Binary alloy on the simple cubic lattice, with V₁, V₂ and W

The infinite simple cubic lattice consists of the integer points (x, y, z), with metric R² = x² + y² + z². Each site has an occupation n = 0 or 1, and H = Σ V nᵢnⱼ + Σ W nᵢnⱼnₖ, counting each pair once, with couplings labelled by symmetry class. A solute atom has n = 1, and a host atom n = 0. W acts on every image of the right triangle (0,0,0), (1,0,0), (0,1,0) (12 per site).

class | R² | example | pairs per site
1 | 1 | (0,0,0) to (1,0,0) | 3
2 | 2 | (0,0,0) to (1,1,0) | 6

Bound the least energy per site E₀ at each concentration θ from 0 to 1, for (V₁, V₂, W) = (12, 2, 1), (12, 4, −1), (−8, 3, 2), (3, 3, −1), (20, −3, 9), (6, 2, −1), (−20, 2, 3), (5, −4, −1), (8, 2, −1) and (10, 3, −2).

With spatial averages θ = ⟨n⟩, P = ⟨nᵢnⱼ⟩ and T = ⟨nᵢnⱼnₖ⟩, the energy per site is E = 3V₁P₁ + 6V₂P₂ + 12WT. An inequality that holds in every state of a small cluster can be averaged over all the cluster's symmetry images. That makes it a linear constraint on these moments in any configuration, periodic or not. Below, a, b, c, … are the values on a cluster's sites, in order, and brackets give the classes of their pairs. Coexisting domains of two structures attain the chord between their points (θ, E). Kanamori's method proves a chord to be E₀ by writing E minus the chord as a sum of nonnegative terms.

For (12, 2, 1), E = 36P₁ + 12P₂ + 12T. A search of periodic cells suggests these structures, with moments (θ, P₁, P₂, T):
I: the pure host; (0, 0, 0, 0); E = 0
II: solute atoms only at (0,0,0), with periods (1,1,1), (1,−1,1), (−1,1,1) (4-site cell, space group Im-3m); (1/4, 0, 0, 0); E = 0
III: solute atoms only where x + y + z ≡ 0 mod 2 (2-site cell, rock-salt order); (1/2, 0, 1/2, 0); E = 6
IV: host atoms only at (0,0,0), with periods (1,1,1), (1,−1,1), (−1,1,1) (4-site cell, space group Im-3m); (3/4, 1/2, 1/2, 1/4); E = 27
V: the pure solute; (1, 1, 1, 1); E = 60

Chord I–II is exact, as E = 36P₁ + 12P₂ + 12T ≥ 0.
On the square a (0,0,0), b (1,0,0), c (0,1,0), d (1,1,0) [ab, ac, bd, cd in class 1; ad, bc in 2], the integer N = a+b+c+d has ⟨N⟩ = 4θ and ⟨N²⟩ = 4θ + 8P₁ + 4P₂, so (N−1)(N−2) ≥ 0 gives L₁ = 1 − 4θ + 4P₁ + 2P₂ ≥ 0.
Chord II–III is exact, as E − (24θ − 6) = 6L₁ + 12P₁ + 12T ≥ 0.
On the right triangle a (0,0,0), b (1,0,0), c (0,1,0) [ab, ac in 1; bc in 2; abc in T], ⟨b(1−a)(1−c) + c(1−a)(1−b)⟩ = 2θ − 2P₁ − 2P₂ + 2T, so L₂ = θ − P₁ − P₂ + T ≥ 0.
On the sites of L₁, N = a+b+c+d has ⟨N⟩ = 4θ and ⟨N²⟩ = 4θ + 8P₁ + 4P₂, so (N−2)(N−3) ≥ 0 gives L₃ = 3 − 8θ + 4P₁ + 2P₂ ≥ 0.
Chord III–IV is exact, as E − (84θ − 36) = 12L₂ + 12L₃ ≥ 0.
On (0,0,0), (1,1,0) [in class 2], L₄ = ⟨(1−a)(1−b)⟩ = 1 − 2θ + P₂ ≥ 0.
On (0,0,0), (1,0,0) [in class 1], L₅ = ⟨(1−a)(1−b)⟩ = 1 − 2θ + P₁ ≥ 0.
Chord IV–V is exact, as E − (132θ − 72) = 12L₂ + 24L₄ + 48L₅ ≥ 0.

The formation energies E − 60θ are −15 (II), −24 (III) and −18 (IV). A linear program at fixed θ also bounds E₀, starting from the range that the one-site moment leaves each term alone (Fréchet's inequalities). The table gives its bound at the θ of II, III and IV as larger clusters are admitted, and the worst gap there, relative to the 15/2 by which III beats a random arrangement with the same θ, which has E = 27/2.

θ | 1/4 | 1/2 | 3/4 | gap
each term alone (Fréchet) | 0 | 0 | 27 | 80%
plus L on ≤ 3 sites | 0 | 0 | 27 | 80%
plus L on ≤ 4 sites | 0 | 6 | 27 | 0

For (12, 4, −1), E = 36P₁ + 24P₂ − 12T. The candidates are:
I: θ = 0, E = 0
II: θ = 1/4, E = 0
VI: solute atoms only where y + z ≡ 0 mod 2 (2-site cell, space group P4/mmm); (1/2, 1/6, 1/6, 0); E = 10
IV: θ = 3/4, E = 27
V: θ = 1, E = 48

On (0,0,0), (1,0,0), (0,1,0) [ab, ac in class 1; abc in T], ⟨ab(1−c) + ac(1−b)⟩ = 2P₁ − 2T, so L₆ = P₁ − T ≥ 0.
Chord I–II is exact, as E = 12L₆ + 24P₁ + 24P₂ ≥ 0.
On the tetrahedron a (0,0,0), b (1,0,0), c (0,1,0), d (0,0,1) [ab, ac, ad in 1; bc, bd, cd in 2; abc, abd, acd in T], L₇ = ⟨bcd(1−a) + (1−a)(1−b)(1−c)(1−d)⟩ = 1 − 4θ + 3P₁ + 3P₂ − 3T ≥ 0.
Chord II–VI is exact, as E − (40θ − 10) = 6L₁ + 4L₇ ≥ 0.
On the sites of L₂, L₈ = ⟨(1−a)(1−b)(1−c)⟩ = 1 − 3θ + 2P₁ + P₂ − T ≥ 0.
On the regular tetrahedron a (0,0,0), b (1,1,0), c (1,0,1), d (0,1,1) [all pairs in class 2], N = a+b+c+d has ⟨N⟩ = 4θ and ⟨N²⟩ = 4θ + 12P₂, so (N−2)(N−3) ≥ 0 gives L₉ = 3 − 8θ + 6P₂ ≥ 0.
Chord VI–IV is exact, as E − (68θ − 24) = 3L₃ + 12L₈ + L₉ ≥ 0.
Chord IV–V is exact, as E − (84θ − 36) = 12L₄ + 12L₅ + 12L₈ ≥ 0.
The formation energies E − 48θ are −12 (II), −14 (VI) and −9 (IV).

For (−8, 3, 2), E = −24P₁ + 18P₂ + 24T. The candidates are:
I: θ = 0, E = 0
VII: solute atoms only at (0,0,0), with periods (1,0,0), (0,2,0), (0,0,2) (4-site cell, space group P4/mmm); (1/4, 1/12, 0, 0); E = −2
VI: θ = 1/2, E = −1
IV: θ = 3/4, E = 3
V: θ = 1, E = 18

On the tetrahedron a (0,0,0), b (1,0,0), c (0,1,0), d (0,0,1) [ab, ac, ad in class 1; abc, abd, acd in T], L₁₀ = ⟨abcd + a(1−b)(1−c)(1−d)⟩ = θ − 3P₁ + 3T ≥ 0.
Chord I–VII is exact, as E + 8θ = 8L₁₀ + 18P₂ ≥ 0.
On the sites of L₉, N = a+b+c+d has ⟨N⟩ = 4θ and ⟨N²⟩ = 4θ + 12P₂, so (N−1)(N−2) ≥ 0 gives L₁₁ = 1 − 4θ + 6P₂ ≥ 0.
Chord VII–VI is exact, as E − (4θ − 3) = 8L₁₀ + 3L₁₁ ≥ 0.
Chord VI–IV is exact, as E − (16θ − 9) = 3L₉ + 8L₁₀ ≥ 0.
Chord IV–V is exact, as E − (60θ − 42) = 24L₂ + 42L₄ ≥ 0.
The formation energies E − 18θ are −13/2 (VII), −10 (VI) and −21/2 (IV).

For (3, 3, −1), E = 9P₁ + 18P₂ − 12T. The candidates are:
I: θ = 0, E = 0
II: θ = 1/4, E = 0
VIII: solute atoms only where z ≡ 0 mod 2 (2-site cell, space group P4/mmm); (1/2, 1/3, 1/6, 1/6); E = 4
IX: host atoms only at (0,0,0), with periods (1,0,0), (0,2,0), (0,0,2) (4-site cell, space group P4/mmm); (3/4, 7/12, 1/2, 5/12); E = 37/4
V: θ = 1, E = 15

On (0,0,0), (1,0,0), (0,1,0) [bc in class 2; abc in T], L₁₂ = ⟨bc(1−a)⟩ = P₂ − T ≥ 0.
Chord I–II is exact, as E = 9L₆ + 3L₁₂ + 15P₂ ≥ 0.
Chord II–VIII is exact, as E − (16θ − 4) = 3L₇ + L₁₁ + 3L₁₂ ≥ 0.
On the sites of L₆, L₁₃ = ⟨a(1−b)(1−c)⟩ = θ − 2P₁ + T ≥ 0.
Chord VIII–IX is exact, as E − (21θ − 13/2) = 5L₇ + (1/2)L₉ + 3L₁₃ ≥ 0.
Chord IX–V is exact, as E − (23θ − 8) = 3L₄ + 5L₇ + 3L₁₃ ≥ 0.
The formation energies E − 15θ are −15/4 (II), −7/2 (VIII) and −2 (IX). At θ = 1/4 the linear program's bound, with Fréchet's inequalities always kept, drops from 0 to −3/4 without L₁₂. No other single L matters there.

For (20, −3, 9), E = 60P₁ − 18P₂ + 108T. The candidates are:
I: θ = 0, E = 0
III: θ = 1/2, E = −9
IV: θ = 3/4, E = 48
V: θ = 1, E = 150

Chord I–III is exact, as E + 18θ = 18L₂ + 78P₁ + 90T ≥ 0.
On the square a (0,0,0), b (1,0,0), c (0,1,0), d (1,1,0), add these lines, whose means follow the arrows:
  a + b + c + d → 4θ
  −2(ab + ac + bd + cd) → −8P₁
  −2(ad + bc) → −4P₂
  3(abc + abd + acd + bcd) → 12T
Over 2⁴ states the least sum is 0, so L₁₄ = θ − 2P₁ − P₂ + 3T ≥ 0.
Chord III–IV is exact, as E − (228θ − 123) = 9L₃ + 96L₅ + 36L₁₄ ≥ 0.
Chord IV–V is exact, as E − (408θ − 258) = 108L₂ + 90L₄ + 168L₅ ≥ 0.
The formation energies E − 150θ are −84 (III) and −129/2 (IV).

For (6, 2, −1), E = 18P₁ + 12P₂ − 12T. The candidates are:
I: θ = 0, E = 0
II: θ = 1/4, E = 0
VI: θ = 1/2, E = 5
V: θ = 1, E = 18

Chord I–II is exact, as E = 12L₆ + 6P₁ + 12P₂ ≥ 0.
On the sites of L₁₄, add:
  −4(a + b + c + d) → −16θ
  4(ab + ac + bd + cd) → 16P₁
  4(ad + bc) → 8P₂
  −3(abc + abd + acd + bcd) → −12T
Over 2⁴ states the least sum is −4, so L₁₅ = 1 − 4θ + 4P₁ + 2P₂ − 3T ≥ 0.
Chord II–VI is exact, as E − (20θ − 5) = L₁ + 2L₇ + 2L₁₅ ≥ 0.
Chord VI–V is exact, as E − (26θ − 8) = 2L₇ + 6L₈ ≥ 0.
The formation energies E − 18θ are −9/2 (II) and −4 (VI).

For (−20, 2, 3), E = −60P₁ + 12P₂ + 36T. The candidates are:
I: θ = 0, E = 0
VIII: θ = 1/2, E = −12
IV: θ = 3/4, E = −15
V: θ = 1, E = −12

Chord I–VIII is exact, as E + 24θ = 12L₁₀ + 12L₁₂ + 12L₁₃ ≥ 0.
Chord VIII–IV is exact, as E − (−12θ − 6) = 2L₉ + 4L₁₀ + 24L₁₃ ≥ 0.
Chord IV–V is exact, as E − (12θ − 24) = 12L₄ + 12L₅ + 36L₁₃ ≥ 0.
The formation energies E + 12θ are −6 (VIII) and −6 (IV). At θ = 1/2 the linear program's bound drops from −12 to −25/2 without L₁₀ and −14 without L₁₃. No other single L matters there.

For (5, −4, −1), E = 15P₁ − 24P₂ − 12T. The candidates are:
I: θ = 0, E = 0
III: θ = 1/2, E = −12
V: θ = 1, E = −21

Chord I–III is exact, as E + 24θ = 24L₂ + 36L₆ + 3P₁ ≥ 0.
Chord III–V is exact, as E − (−18θ − 3) = 24L₂ + 3L₅ + 36L₆ ≥ 0.
At θ = 1/2 the linear program's bound drops from −12 to −99/8 without L₆. No other single L matters there.

For (8, 2, −1), E = 24P₁ + 12P₂ − 12T. The candidates are:
I: θ = 0, E = 0
II: θ = 1/4, E = 0
III: θ = 1/2, E = 6
V: θ = 1, E = 24

Chord I–II is exact, as E = 12L₆ + 12P₁ + 12P₂ ≥ 0.
Chord II–III is exact, as E − (24θ − 6) = 2L₁ + 4L₁₅ ≥ 0.
Chord III–V is exact, as E − (36θ − 12) = 12L₈ ≥ 0.
The formation energies E − 24θ are −6 (II) and −6 (III).

For (10, 3, −2), E = 30P₁ + 18P₂ − 24T. The candidates are:
I: θ = 0, E = 0
II: θ = 1/4, E = 0
V: θ = 1, E = 24

Chord I–II is exact, as E = 24L₆ + 6P₁ + 18P₂ ≥ 0.
Chord II–V is exact, as E − (32θ − 8) = 2L₇ + 6L₁₅ ≥ 0.

The searches whose results were kept took 2 s.